Ternary alloy on the pyrochlore lattice: how to share the energy among clusters

The infinite pyrochlore lattice has sites (0,0,0), (1,1,0), (1,0,1), (0,1,1), repeated with periods (2,2,0), (2,0,2) and (0,2,2), with metric R² = x² + y² + z². Each site holds an atom X, Y or Z. An X or Y has the energy −μ, and a pair of them has V, labelled by its symmetry class and species. Z has no energy.

class | R² | example | pairs per site
1 | 2 | (0,0,0) to (1,1,0) | 3

Bound the ground-state energy per site, E₀, for (V₁_XX, V₁_YY, V₁_XY, μ_X, μ_Y) = (3, 2, 1, 7, 8), (10, 8, 4, 11, 14) and (4, 1, −1, 1, 5).

With θ and P the fractions of sites and of ordered pairs that hold those species, the energy per site is E = 3V₁_XX P₁_XX + 3V₁_YY P₁_YY + 6V₁_XY P₁_XY − μ_X θ_X − μ_Y θ_Y. If a cluster's energy ε averages to E over its symmetry images, then E₀ ≥ min ε. Equal shares divide each coefficient by the number of such terms in the cluster. Optimized shares, from a linear program, move weight between terms that are congruent under the lattice's symmetries. Consistent marginals also allow differences of congruent products that are not in H, which average to zero too. Every bound is checked exactly on all states. The clusters need not be nested, and a site's letter also stands for its value.

sites | cluster | terms in θ_X, θ_Y, P₁_XX, P₁_YY, P₁_XY | states up to symmetry
4 | a (0,0,0), b (1,1,0), c (1,0,1), d (0,1,1) | 4, 4, 6, 6, 12 | 15
6 | a (2,1,−1), b (1,2,−1), c (0,0,0), d (2,2,0), e (1,0,1), f (0,1,1) | 6, 6, 6, 6, 12 | 92
7 | a (2,1,−1), b (1,2,−1), c (0,0,0), d (1,1,0), e (2,2,0), f (1,0,1), g (0,1,1) | 7, 7, 12, 12, 24 | 276
8 | a (3,−1,0), b (4,0,0), c (1,1,0), d (2,2,0), e (2,−1,1), f (1,0,1), g (4,1,1), k (3,2,1) | 8, 8, 8, 8, 16 | 873

The 4-site cluster can be checked by hand. The table below lists its states up to symmetry, with their sums of the terms in θ_X, θ_Y, P₁_XX, P₁_YY, P₁_XY, and their energies.
For (3, 2, 1, 7, 8), equal shares for (θ_X, θ_Y, P₁_XX, P₁_YY, P₁_XY) are (−7/4, −2, 3/2, 1, 1/2), which gives ε₁ ≥ −15/4.
For (10, 8, 4, 11, 14), equal shares are (−11/4, −7/2, 5, 4, 2), which gives ε₂ ≥ −17/4.
For (4, 1, −1, 1, 5), equal shares are (−1/4, −5/4, 2, 1/2, −1/2), which gives ε₃ ≥ −4.

abcd | sums of its terms | 4ε₁ | 4ε₂ | 4ε₃
ZZZZ | 0, 0, 0, 0, 0 | 0 | 0 | 0
ZZZX | 1, 0, 0, 0, 0 | −7 | −11 | −1
ZZZY | 0, 1, 0, 0, 0 | −8 | −14 | −5
ZZXX | 2, 0, 1, 0, 0 | −8 | −2 | 6
ZZXY | 1, 1, 0, 0, 1 | −13 | −17 | −8
ZZYY | 0, 2, 0, 1, 0 | −12 | −12 | −8
ZXXX | 3, 0, 3, 0, 0 | −3 | 27 | 21
ZXXY | 2, 1, 1, 0, 2 | −12 | 0 | −3
ZXYY | 1, 2, 0, 1, 2 | −15 | −7 | −13
ZYYY | 0, 3, 0, 3, 0 | −12 | 6 | −9
XXXX | 4, 0, 6, 0, 0 | 8 | 76 | 44
XXXY | 3, 1, 3, 0, 3 | −5 | 37 | 10
XXYY | 2, 2, 1, 1, 4 | −12 | 18 | −10
XYYY | 1, 3, 0, 3, 3 | −13 | 19 | −16
YYYY | 0, 4, 0, 6, 0 | −8 | 40 | −8

For (3, 2, 1, 7, 8), take species X at (1,0,1); species Z at (0,0,0); otherwise species Y, with periods (2,2,0), (2,0,2), (0,2,2) (4-site cell). Its moments (θ_X, θ_Y, P₁_XX, P₁_YY, P₁_XY) are (1/4, 1/2, 0, 1/6, 1/6), so E₀ ≤ −15/4. The table gives a lowest state of each cluster under equal shares, and its lower bounds. Gaps, in brackets, are relative to the ordering energy (a uniformly random configuration’s energy minus this one’s), −8/3 + 15/4 = 13/12. An entry “same” repeats the bound to its left.

sites | lowest state | equal | optimized | marginals
4 | ZXYY | −15/4 | same | same
6 | ZXZYXY | −4 (23%) | same | same
7 | XYXZYYY | −32/7 (76%) | −15/4 | same
8 | XYYXYXXY | −9/2 (69%) | same | −17/4 (46%)

So E₀ = −15/4. On 7 sites equal shares pick XYXZYYY, which, averaged over the cluster's symmetries, gives ⟨dʸ⟩ = 0 but ⟨aʸ⟩ = 2/3 (aˣ is 1 if a holds X, and otherwise 0), although these are congruent. On 8 sites optimized shares still allow XYYXYXXY, which gives ⟨aʸeˣkˣ⟩ = 1/2 but ⟨aʸdˣeˣ⟩ = 0.

For (10, 8, 4, 11, 14), take species Y at (1,0,1); species X at (0,0,0); otherwise species Z, with periods (2,2,0), (2,0,2), (0,2,2) (4-site cell). Its moments are (1/4, 1/4, 0, 0, 1/12), so E₀ ≤ −17/4. Gaps, in brackets, are relative to the ordering energy, 1/3 + 17/4 = 55/12.

sites | lowest state | equal | optimized | marginals
4 | ZZXY | −17/4 | same | same
6 | ZZZYZY | −14/3 (9.1%) | same | same
7 | ZXZZYXY | −36/7 (19%) | −17/4 | same
8 | ZYYZYZZY | −7 (60%) | same | −35/6 (35%)

So E₀ = −17/4. On 8 sites optimized shares still allow ZYYZYZZY, which gives ⟨aʸkʸ⟩ = 0 but ⟨aʸdʸ⟩ = 1/2.

For (4, 1, −1, 1, 5), take species X where x + y − z ≡ 2 mod 4; otherwise species Y (4-site cell). Its moments are (1/4, 3/4, 0, 1/2, 1/4), so E₀ ≤ −4. Gaps, in brackets, are relative to the ordering energy, −1 + 4 = 3.

sites | lowest state | equal | optimized | marginals
4 | XYYY | −4 | same | same
6 | XYXYYY | −14/3 (22%) | same | same
7 | YYYXYYY | −31/7 (14%) | −4 | same
8 | XYYXYXXY | −6 (67%) | same | −16/3 (44%)

So E₀ = −4. On 7 sites equal shares pick YYYXYYY, which gives ⟨aʸdˣ⟩ = 1 but ⟨aʸbˣ⟩ = 0.

The linear programs for the two largest clusters took 0.1 s on 7 sites and 0.3 s on 8 sites.